Is the CCSD density matrix that of any state? Dinitrogen tetroxide (N₂O₄) with its O1–N1–N2–O3 dihedral at 125°, (8e, 6o)

The model geometry is planar D2h, with these bond lengths in Å: N1–O1, N1–O2, N2–O3, N2–O4 1.18; N1–N2 1.71. Angle: O1–N1–N2 112°. From there the two halves turn rigidly about N1–N2, until the dihedral O1–N1–N2–O3 is 125°. H is the Coulomb Hamiltonian of 8 electrons in the 6 natural orbitals of a ¹A CASSCF/6-31G solution, with 19 inner orbitals (6 a, 5 b₁, 4 b₂, 4 b₃) kept full. This finite model is defined by its integrals in double precision, and its lower bounds say nothing about the continuum.

Orbitals (D2 labels; main atomic weights):
1 (b₃): π(N–O, N–N); N 2p 62%, O 2p 38%
2 (b₂): π(N–O); N 2p 57%, O 2p 43%
3 (a), 4 (b₁): nonbonding; O 2p 100%
5 (b₃): π*(N–O); O 2p 60%, N 2p 38%
6 (b₂): π*(N–O, N–N); O 2p 56%, N 2p 42%

The determinant Φ with occupations |222200⟩ lies at −407.7525 hartree. E is H's lowest singlet eigenvalue, in millihartree (mEh) from there, and −E will be called the correlation energy. Which positivity conditions do the CCSD moments break, and does that take the CCSD energy below E?

Energy bounds are rounded outwards (lower ones down, upper ones up), and the Hartree–Fock, MP2, CCSD and CCSD(T) energies towards E. The bounds' gaps, and the percentages that follow, come from the printed numbers.

⟨H⟩ is linear in the one- and two-electron density matrices (the moments), so its minimum under conditions that every state obeys is a lower bound, here certified in interval arithmetic. The minimizing moments are called the optimum. With annihilators a, occupations n = a†a and their total N, ⟨B†B⟩ ≥ 0 for any linear combination B of monomials aa (D), a†a† (Q) or a†a (G). For aaa (T1) or a†aa (T2), the three-electron terms cancel in ⟨B†B + BB†⟩ ≥ 0. The moments are spin-invariant, and obey the sum rules ⟨X(N − 8)⟩ = ⟨XS_z⟩ = 0 for X = 1 or a†a.

Full CI (33 ¹A functions) gives a state Ψ with the leading weights |222200⟩ 0.865, |221111⟩ 0.059, |222020⟩ 0.018, |220220⟩ 0.017, |220202⟩ 0.013, |222002⟩ 0.012. Ψ proves E ≤ −123.883 and is numerically exact, so a lower bound's gap to that is its own slack. MP2, CCSD (iterated from the CISD amplitudes) and CCSD(T) are floating-point values for the same H, on the restricted Hartree–Fock solution that Φ relaxes to. Its HOMO–LUMO gap is 0.57 hartree. In mEh from Φ, it lies at −6.202, MP2 at −82.178, CCSD at −124.045 and CCSD(T) at −124.057.

The CCSD moments are symmetrized matrix elements between its left (Λ) and right states. They obey the sum rules and give its energy, but since the two states differ, squares need not be positive. Like the optima, they are uncertified. In this selection, n with no arrow counts both spins, and S is an orbital's spin.
rounded mean of | Ψ | CCSD | DQG+T1+T2 | DQG
n₁ | 1.988 | 1.988 | 1.988 | 1.987
n₂ | 1.987 | 1.988 | 1.987 | 1.986
n₃ | 1.874 | 1.873 | 1.874 | 1.873
n₄ | 1.871 | 1.870 | 1.871 | 1.869
n₅ | 0.149 | 0.150 | 0.149 | 0.153
n₆ | 0.131 | 0.132 | 0.131 | 0.132
a†₅↑a†₅↓a₄↓a₄↑ | −0.133 | −0.133 | −0.134 | −0.137
a†₅↑a†₅↓a₃↓a₃↑ | −0.127 | −0.128 | −0.127 | −0.124
a†₆↑a†₆↓a₃↓a₃↑ | −0.114 | −0.114 | −0.114 | −0.115
S₅·S₆ | −0.049 | −0.053 | −0.049 | −0.043
S₃·S₄ | −0.045 | −0.048 | −0.045 | −0.048

An eigenvalue is the least value of a condition's mean square over B with coefficients of norm 1. For the CCSD moments:
condition | eigenvalue | its operator B
D | −0.00012 | 0.84 a₆↓a₆↑ − 0.54 a₅↓a₅↑ + …
Q | −0.00006 | 0.88 a†₃↑a†₃↓ + 0.22 a†₁↑a†₁↓ + 0.17 a†₄↑a†₄↓ + 0.16 a†₅↑a†₅↓ − 0.15 a†₁↑a†₅↓ + …
G | −0.00027 | 0.67 a†₄↑a₆↑ + 0.67 a†₄↓a₆↓ − 0.18 a†₃↑a₅↑ − 0.18 a†₃↓a₅↓ − 0.11 a†₅↑a₃↑ + …
T1 | −0.00026 | 0.87 a₆↓a₆↑a₂↑ − 0.36 a₆↑a₅↓a₁↑ + 0.21 a₆↑a₅↑a₁↓ − 0.19 a₅↓a₅↑a₂↑ + 0.15 a₆↓a₅↑a₁↑ + …
T2 | −0.0015 | 0.43 n₆↓a₅↑ + 0.30 n₅↓a₅↑ + 0.29 a†₅↓a₆↓a₆↑ − 0.26 a†₃↑a₆↑a₄↑ − 0.26 a†₃↓a₆↑a₄↓ + …

CCSD violates D, for example on orbitals 1 [π(N–O, N–N)], 5 [π*(N–O)] and 6 [π*(N–O, N–N)]. Take B₁ = a₆↑a₁↑ and B₂ = a₆↑a₅↑.
rounded mean of | Ψ | CCSD
B₁†B₁ = n₁↑n₆↑ | 0.062520 | 0.063196
B₂†B₂ = n₅↑n₆↑ | 0.004692 | 0.000001
B₁†B₂ = n₆↑a†₁↑a₅↑ | −0.000391 | −0.001343
In the last column the cross term's size exceeds the Cauchy–Schwarz limit √(0.063196×0.000001) = 0.000251. For B = B₁ + 29B₂, ⟨B†B⟩ = 0.063196 + 841×0.000001 − 58×0.001343 = −0.013857, against 3.985814 in Ψ.

CCSD violates Q, for example on orbitals 3 [nonbonding], 5 [π*(N–O)] and 6 [π*(N–O, N–N)]. Take B₁ = a†₆↑a†₆↓, B₂ = a†₅↑a†₅↓ and B₃ = a†₃↑a†₃↓.
rounded mean of | Ψ | CCSD
B₁†B₁ = (1−n₆↑)(1−n₆↓) = 1 − n₆↑ − n₆↓ + n₆↑n₆↓ | 0.901950 | 0.899022
B₂†B₂ = (1−n₅↑)(1−n₅↓) = 1 − n₅↑ − n₅↓ + n₅↑n₅↓ | 0.892859 | 0.889854
B₃†B₃ = (1−n₃↑)(1−n₃↓) = 1 − n₃↑ − n₃↓ + n₃↑n₃↓ | 0.033228 | 0.031675
B₁†B₂ = a₆↓a₆↑a†₅↑a†₅↓ = a†₅↑a†₅↓a₆↓a₆↑ | 0.032409 | 0.035010
B₁†B₃ = a₆↓a₆↑a†₃↑a†₃↓ = a†₃↑a†₃↓a₆↓a₆↑ | −0.113985 | −0.114151
B₂†B₃ = a₅↓a₅↑a†₃↑a†₃↓ = a†₃↑a†₃↓a₅↓a₅↑ | −0.127107 | −0.128147
For B = 6B₁ + 7B₂ + 49B₃, the last column gives ⟨B†B⟩ = 36×0.899022 + 49×0.889854 + 2401×0.031675 + 84×0.035010 − 588×0.114151 − 686×0.128147 = −0.069477, against 4.504493 in Ψ.

CCSD violates G, for example on orbitals 3, 4 [nonbonding], 5 [π*(N–O)] and 6 [π*(N–O, N–N)]. Take B₁ = a†₆↓a₄↓, B₂ = a†₅↓a₃↓ and B₃ = a†₄↑a₆↑.
rounded mean of | Ψ | CCSD
B₁†B₁ = n₄↓(1−n₆↓) = n₄↓ − n₄↓n₆↓ | 0.90095 | 0.89839
B₂†B₂ = n₃↓(1−n₅↓) = n₃↓ − n₃↓n₅↓ | 0.89737 | 0.89473
B₃†B₃ = (1−n₄↑)n₆↑ = n₆↑ − n₄↑n₆↑ | 0.03105 | 0.02932
B₁†B₂ = a†₄↓a₆↓a†₅↓a₃↓ = −a†₄↓a†₅↓a₆↓a₃↓ | −0.02880 | −0.03134
B₁†B₃ = a†₄↓a₆↓a†₄↑a₆↑ = a†₄↑a†₄↓a₆↓a₆↑ | −0.11232 | −0.11323
B₂†B₃ = a†₃↓a₅↓a†₄↑a₆↑ = a†₃↓a†₄↑a₆↑a₅↓ | 0.11967 | 0.12065
For B = B₁ − B₂ + 8B₃, the last column gives ⟨B†B⟩ = 0.89839 + 0.89473 + 64×0.02932 + 2×0.03134 − 16×0.11323 − 16×0.12065 = −0.00980, against 0.13128 in Ψ.

CCSD violates T1, for example on orbitals 1 [π(N–O, N–N)], 2 [π(N–O)], 5 [π*(N–O)] and 6 [π*(N–O, N–N)]. Take B₁ = a₆↑a₂↑a₁↑ and B₂ = a₆↑a₅↑a₂↑ (braces are anticommutators).
rounded mean of | Ψ | CCSD
{B₁†, B₁} = n₁↑n₂↑n₆↑ + (1−n₁↑)(1−n₂↑)(1−n₆↑) = 1 − n₁↑ − n₂↑ − n₆↑ + n₁↑n₂↑ + n₁↑n₆↑ + n₂↑n₆↑ | 0.058656 | 0.059552
{B₂†, B₂} = n₂↑n₅↑n₆↑ + (1−n₂↑)(1−n₅↑)(1−n₆↑) | 0.004182 | −0.000006
{B₁†, B₂} = −[n₂↑n₆↑ − (1−n₂↑)(1−n₆↑)]a†₁↑a₅↑ = (1 − n₂↑ − n₆↑)a†₁↑a₅↑ | 0.000445 | 0.001184
The last column's −0.000006 for B₂ is already impossible, and the cross term makes it worse. For B = B₁ − 30B₂, ⟨B†B + BB†⟩ = 0.059552 − 900×0.000006 − 60×0.001184 = −0.016888, against 3.795756 in Ψ.

CCSD violates T2, for example on orbitals 1 [π(N–O, N–N)], 2 [π(N–O)], 5 [π*(N–O)] and 6 [π*(N–O, N–N)]. Take B₁ = a†₅↓a₅↑a₁↑, B₂ = a†₂↓a₆↑a₁↑ and B₃ = a†₁↓a₅↑a₁↑.
rounded mean of | Ψ | CCSD
{B₁†, B₁} = n₁↑n₅↑(1−n₅↓) + (1−n₁↑)(1−n₅↑)n₅↓ = n₅↓ + n₁↑n₅↑ − n₁↑n₅↓ − n₅↑n₅↓ | 0.032125 | 0.034620
{B₂†, B₂} = n₁↑(1−n₂↓)n₆↑ + (1−n₁↑)n₂↓(1−n₆↑) | 0.003466 | 0.003457
{B₃†, B₃} = n₁↑(1−n₁↓)n₅↑ + (1−n₁↑)n₁↓(1−n₅↑) | 0.002632 | 0.002573
{B₁†, B₂} = −[n₁↑ + (1−n₁↑)]a†₂↓a†₅↑a₆↑a₅↓ = −a†₂↓a†₅↑a₆↑a₅↓ | −0.000588 | −0.000630
{B₁†, B₃} = −[n₁↑n₅↑ − (1−n₁↑)(1−n₅↑)]a†₁↓a₅↓ = (1 − n₁↑ − n₅↑)a†₁↓a₅↓ | 0.000156 | 0.000637
{B₂†, B₃} = −[n₁↑ + (1−n₁↑)]a†₁↓a†₆↑a₅↑a₂↓ = −a†₁↓a†₆↑a₅↑a₂↓ | 0.002787 | 0.002989
For B = B₁ + 16B₂ − 18B₃, the last column gives ⟨B†B + BB†⟩ = 0.034620 + 256×0.003457 + 324×0.002573 − 32×0.000630 − 36×0.000637 − 576×0.002989 = −0.011492, against 0.142445 in Ψ.

The lower bounds L are:
conditions | L | gap over −E | seconds
DQ | −144.094 | 16% | 0.04
DQG | −124.569 | 0.55% | 0.08
DQG+T1 | −124.203 | 0.26% | 0.1
DQG+T1+T2 | −123.888 | 0.0040% | 0.4
Each comes with an identity ⟨H⟩ − L = a sum of squares, which holds for any moments that obey the sum rules. Split by condition, the certificates found give, in mEh:
certificate | moments | D | Q | G | T1 | T2 | rounding | ⟨H⟩ − L
DQ | Ψ | 1.832 | 18.377 | – | – | – | 0.002 | 20.211
DQ | CCSD | 1.797 | 18.251 | – | – | – | 0.001 | 20.049
DQG | Ψ | 0.137 | 0.184 | 0.363 | – | – | 0.002 | 0.686
DQG | CCSD | 0.132 | 0.087 | 0.305 | – | – | 0.000 | 0.524
DQG+T1 | Ψ | 0.000 | 0.104 | 0.125 | 0.089 | – | 0.002 | 0.320
DQG+T1 | CCSD | 0.000 | 0.015 | 0.051 | 0.090 | – | 0.002 | 0.158
DQG+T1+T2 | Ψ | 0.000 | 0.000 | 0.000 | 0.000 | 0.004 | 0.001 | 0.005
DQG+T1+T2 | CCSD | 0.000 | −0.007 | 0.000 | 0.000 | −0.151 | 0.001 | −0.157

Only DQG+T1+T2 shows that CCSD is below E, and puts it at least 0.157 mEh below (about 0.13% of −E). The most negative term of the DQG+T1+T2 certificate is from T2. Only DQG+T1+T2 shows that CCSD(T) is below E, and puts it at least 0.169 mEh below (about 0.14% of −E). MP2 is at least 41.705 mEh above E (about 34% of −E).